Extinction rate of two strains with mutation

Each site of an infinite chain is empty (0) or holds a particle (of strain A or B). Strings of adjacent sites change as follows:
A → 0 at rate 1
B → 0 at rate 2
A → B at rate 1
B → A at rate 1
A0 → AA and 0A → AA at rate 0.5 each
B0 → BB and 0B → BB at rate 0.25 each
Bound the gap α above the empty state: the supremum of the rates at which the mean particle number decays exponentially from every finite start.

Bounds are rounded outwards (lower ones down, upper ones up). Percentages come from the printed bounds.

Let [w] count the occurrences of a pattern w, with * for any site, and let a prime denote the expected rate of change. Empty sites can be eliminated, as in [A0] = [A] − [AA] − [AB]. Then
[A]′ = −[A] + [B] − [AA] − 0.5[AB] − 0.5[BA]
[B]′ = [A] − 2.5[B] − 0.25[AB] − 0.25[BA] − 0.5[BB]
[AA]′ = [A] − 5[AA] + 0.5[AB] + 0.5[BA] + [A*A] − [AAA] − [ABA]
[AB]′ = [AA] − 5[AB] + [BB] + 0.75[A*B] − 0.75[AAB] − 0.75[ABB]
[BA]′ = [AA] − 5[BA] + [BB] + 0.75[B*A] − 0.75[BAA] − 0.75[BBA]
[BB]′ = 0.5[B] + 0.75[AB] + 0.75[BA] − 6.5[BB] + 0.5[B*B] − 0.5[BAB] − 0.5[BBB]

Lower bounds. These equations need not close. It is enough to find a combination F, at least a multiple of the particle number, with F′ ≤ −γF in every finite configuration; then α ≥ γ.
- F = 2[A] + [B] has F′ = −[A] − 0.5[B] − 2[AA] − 1.25[AB] − 1.25[BA] − 0.5[BB]. On the configurations A, B, AA, AB, BA, BB, −F′/F is 0.50, 0.50, 1.00, 0.92, 0.92, 0.75. In general −F′ − 0.5F = 2[AA] + 1.25[AB] + 1.25[BA] + 0.5[BB] ≥ 0, so α ≥ 0.5.
- F = 100[A] + 55[B] − 34[AA] − 21[AB] − 21[BA] − 12[BB] = 66[A] + 43[B] + 21[0A] + 12[0B] + 13[A0] + 4[AB] has F′ = −79[A] − 43.5[B] + 28[AA] + 15.25[AB] + 15.25[BA] + 8.5[BB] − 34[A*A] − 15.75[A*B] + 34[AAA] + 15.75[AAB] + 34[ABA] + 15.75[ABB] − 15.75[B*A] − 6[B*B] + 15.75[BAA] + 6[BAB] + 15.75[BBA] + 6[BBB]. On the configurations A, B, AA, AB, BA, BB, −F′/F is 0.79, 0.79, 0.78, 0.80, 0.80, 0.80. In general −F′ − 0.77F = 0.18[A] + 1.15[B] + 1.82[A0] + 2.74[AB] + 0.92[BA] + 0.74[BB] + 34[A0A] + 15.75[A0B] + 15.75[B0A] + 6[B0B] ≥ 0, so α ≥ 0.77.

Upper bounds. Ending the process once its particles span more than 2 sites only speeds the decay. The shapes A, B, AA, AB, BA, BB then have the generator G = [[−3,1,1,0,0,0], [1,−3.5,0,0,0,0.5], [2,0,−5,1,1,0], [2,1,1,−5.75,0,1], [2,1,1,0,−5.75,1], [0,4,0,1,1,−6.5]]. The vector f = (33, 21, 36, 34, 34, 29) has −Gf = (42, 26, 46, 43.5, 43.5, 36.5) ≤ 1.28f, so α ≤ 1.28. Widths 1, 2, 3, 5, 7 with f optimized give 2.22, 1.27, 0.980, 0.832, 0.8068 (the last in 2 s).

An F with F′ ≥ −γF likewise gives α ≤ γ. Linear programs over the patterns up to each length, verified in integers, give:
length | α ≥ | α ≤ | seconds
1 | 0.500 | 1.39 | 0.2
2 | 0.790 | 0.954 | 0.2
3 | 0.8004 | 0.856 | 0.3
4 | 0.8016 | 0.823 | 0.8
5 | 0.8017 | 0.8099 | 9

So 0.8017 ≤ α ≤ 0.8068, a width of 0.63% of the upper bound. Counts of single sites reach 62% of the upper bound.